Density-matrix conditions for a pentagonal antiprism in the Hubbard model

The 10 sites have one orbital each, and the 20 bonds are 1–2–…–10, 1–3, 1–9, 1–10, 2–4, 2–10, 3–5, 4–6, 5–7, 6–8, 7–9 and 8–10. The Hamiltonian is H = −t Σ hᵢⱼ + U Σ nᵢ↑nᵢ↓, where hᵢⱼ = Σσ (c†ᵢσ cⱼσ + h.c.) hops along a bond. Here t = 1 and U = 4, so energies are in units of t.

We bound E₀, the lowest energy of this finite lattice model with 10 electrons and any spin, by minimizing ⟨H⟩ under conditions that every two-electron density matrix obeys. The dual solutions are verified in interval arithmetic.

Bounds are rounded outwards (lower ones down, upper ones up). Gaps, gains and their percentages come from the printed numbers.

The one-electron levels are −4, −2.236 (twice), 0, 1 (four times) and 2.236 (twice), so 10 free electrons leave an open shell, with two in the four orbitals at 1. The best determinant found, which breaks spin symmetry with |n↑ − n↓| up to 0.76, gives E₀ ≤ −6.463 and a Lanczos vector of spin 0 over 63,504 determinants gives E₀ ≤ −7.738, a correlation energy of 1.275.

Averaged over spin rotations and the 20 permutations of the sites that preserve H, the one- and two-electron density matrices have 177 distinct entries, which fix ⟨H⟩ and are tied by ⟨Σnᵢ⟩ = 10 and ⟨c†c(Σnᵢ − 10)⟩ = 0. Condition D asks for ⟨A†A⟩ ≥ 0 for every combination A of products cc, which gives blocks of 55 singlet and 45 triplet pairs. Alone, it lets all 45 electron pairs take the ground state of two electrons with the one-body terms divided by 9. That energy is at least −0.8231 for a singlet and −0.6929 for a triplet, so E₀ ≥ 45×(−0.8231) = −37.0395. This puts 9.02 electrons in one orbital.

Q does the same for c†c†, and G for c†c less a constant, with 100 charge and 100 spin operators. T1 and T2 ask for ⟨A†A + AA†⟩ ≥ 0 with A made of ccc or of c†cc, in which three-electron terms cancel; T2 has 1000 spin-½ and 450 spin-3/2 operators. Symmetry splits the blocks further.

conditions | largest block | seconds | E₀ ≥ | gap/correlation energy
DQ | 18 | 0.1 | −10.730 | 235%
DG | 26 | 0.3 | −9.061 | 104%
DQG | 26 | 0.4 | −8.857 | 88%
DQG + T1 | 83 | 2.2 | −8.495 | 59%
DQG + T2 terms within a bond | 33 | 0.6 | −8.857 | 88%
DQG + T2 terms on any two sites | 72 | 0.9 | −8.824 | 85%
DQG + T1 + T2 | 252 | 30 | −8.295 | 44%

The optima found violate the missing conditions by these lowest eigenvalues, for A with a unit vector of coefficients over distinct products of spin orbitals.

optimum | Q (singlet, triplet) | G (charge, spin) | T1 (spin ½, 3/2) | T2 (spin ½, 3/2)
D | −3.7, −3.7 | −6.1, −36 | −3.9, −3.9 | −36, −36
DQ | imposed | −0.34, −0.45 | −0.10, −0.069 | −0.52, −0.49
DG | −0.060, −0.041 | imposed | −0.075, −0.057 | −0.088, −0.073
DQG | imposed | imposed | −0.064, −0.043 | −0.090, −0.063
DQG + T1 | imposed | imposed | imposed | −0.018, −0.021

A most violated T2 operator at the DQG optimum has 0%, 41% and 59% of its weight on one, two and three sites. Of the 0.562 that T1 and T2 gain together, T1 alone brings 64% and T2 within bonds 0%. Taking one block out of DQG lowers its unrounded bound by 0.340 for G's spin block, 0.234 for D's singlets, 0.127 for Q's singlets, 0.060 for G's charge block and 0.023 for Q's triplets, and by under 0.001 for D's triplets. Some of the uncertified optimal moments compare with the symmetry-averaged trial state's as follows.

moment | DQ | DQG | all five | trial state
⟨n₁↑n₁↓⟩ | 0.061 | 0.094 | 0.112 | 0.127
⟨h₁₂⟩ | 0.417 | 0.482 | 0.449 | 0.383
⟨h₁₃⟩ | 0.899 | 0.780 | 0.827 | 0.897
⟨S₁·S₂⟩ | −0.100 | −0.050 | −0.039 | −0.018
⟨S₁·S₃⟩ | −0.470 | −0.190 | −0.221 | −0.247
natural occupation 4 | 1.856 | 1.578 | 1.622 | 1.702
natural occupation 5 | 0.713 | 0.710 | 0.757 | 0.852
natural occupation 6 | 0.713 | 0.710 | 0.757 | 0.852
natural occupation 7 | 0.395 | 0.561 | 0.458 | 0.322

As the electron number N varies, the first three rungs give these lower bounds.

N | best determinant | trial spin | E₀ ≤ | DQ | DG | DQG | last gap/correlation energy
6 | −13.344 | 0 | −14.310 | −15.540 | −14.454 | −14.422 | 12%
7 | −12.144 | 1/2 | −13.327 | −15.456 | −13.955 | −13.906 | 49%
8 | −10.749 | 0 | −12.211 | −14.711 | −12.947 | −12.897 | 47%
9 | −8.656 | 1/2 | −10.000 | −13.118 | −11.259 | −11.157 | 86%
10 | −6.463 | 0 | −7.738 | −10.730 | −9.061 | −8.857 | 88%
11 | −3.876 | 1/2 | −5.039 | −7.451 | −6.395 | −5.980 | 81%
12 | −0.670 | 2 | −1.615 | −3.504 | −3.219 | −2.469 | 90%